A Delsarte–Yudin test of the harmonic frame {0, 1, 8, 12, 14} modulo 30 as a ground state of 1/r² on ℂP⁴

N = 30 pure states of a system with 5 levels act as classical particles. Unit vectors x and y have the distance r = √(1 − |⟨x,y⟩|²). The energy E sums 1/r² over all 435 pairs, and E₀ is its minimum. The candidate is the states with amplitudes ω^(ja)/√5, where ω = exp(2πi/30), a runs over 0, 1, 8, 12, 14, and j = 0, …, 29.

Bounds are rounded outwards (lower ones down, upper ones up) after allowing for numerical error, which can move even a round value. Unlike other decimals, differences from a bound (also as percentages) use its printed value.

Among the a, the differences 1, 2, …, 15 modulo 30 occur 1, 1, 0, 1, 0, 1, 1, 1, 0, 0, 1, 1, 1, 1, 0 times. So |Σ ω^(ja)|² = 4, 6, 4, 6, 9, 0, 4, 6, 4, 1, 4, 0, 4, 6, 9 for j = 1, …, 15, and dividing by 25 gives the squared overlaps.

With t = |⟨x,y⟩|², a pair has f(t) = 1/(1 − t). The zonal polynomials of ℂP⁴ are P₁ = (5t − 1)/4, P₂ = (21t² − 12t + 1)/10, P₃ = (84t³ − 84t² + 21t − 1)/20, … Decimals are calculated from unrounded values, and then rounded.
t | partners n | f | P₁ | P₂ | P₃
0 | 4 | 1 | −1/4 | 1/10 | −1/20
1/25 | 2 | 25/24 | −1/5 | 173/3125 | −1129/78125
4/25 | 12 | 25/21 | −1/20 | −239/6250 | 8651/312500
6/25 | 8 | 25/19 | 1/20 | −419/6250 | 5669/312500
9/25 | 3 | 25/16 | 1/5 | −187/3125 | −1591/78125
So E/N = ½ Σ n f = 227161/12768. The candidate's structure factors S_k = 1 + Σ n P_k are S₁ = 0, S₂ = 42/125, S₃ = 18552/15625, so it's a 1-design. Any configuration's S_k are sums of squares, and for h = Σ c_k P_k,
2E/N = 30c₀ − h(1) + Σ n (f − h) + Σ_(k≥1) c_k S_k.
A bound needs h ≤ f and c₁, c₂, … ≥ 0.

In an ideal 2-design, the 29 partners would have Σt = 5, Σt² = 1. Radau quadrature puts them at 0 and the root of 5t − 1, with weights 4, 25. The divided differences of f at 0, 1/5, 1/5 are
order 0: 1, 5/4, 5/4
order 1: 5/4, 25/16
order 2: 25/16
Newton's products expand as
t = 1/5 + (4/5) P₁
t(t − 1/5) = 2/75 + (52/175) P₁ + (10/21) P₂
So h = 31/24 + (41/28) P₁ + (125/168) P₂. The slack f − h = (25/16)t(t − 1/5)²/(1 − t) is nonnegative on [0, 1). Hence E₀/N ≥ (30c₀ − h(1))/2 = (30 × 31/24 − 7/2)/2, and
17.625 ≤ E₀/N ≤ 17.792.

These bounds differ by 0.167, which is 11% of the 1.54 saved over random positions. Of the slack, 1.0% comes from t = 1/25, 1.7% from t = 4/25, 1.9% from t = 6/25, 20.3% from t = 9/25 and 75.1% from S₂. The candidate is not a ground state: numerical descent reaches a verified E/N ≤ 17.626, which is below the candidate's E/N by 0.165, or 99% of the gap. So 17.625 ≤ E₀/N ≤ 17.626.

Lower degrees give 17.52 (degree 1, contacts at 0.172).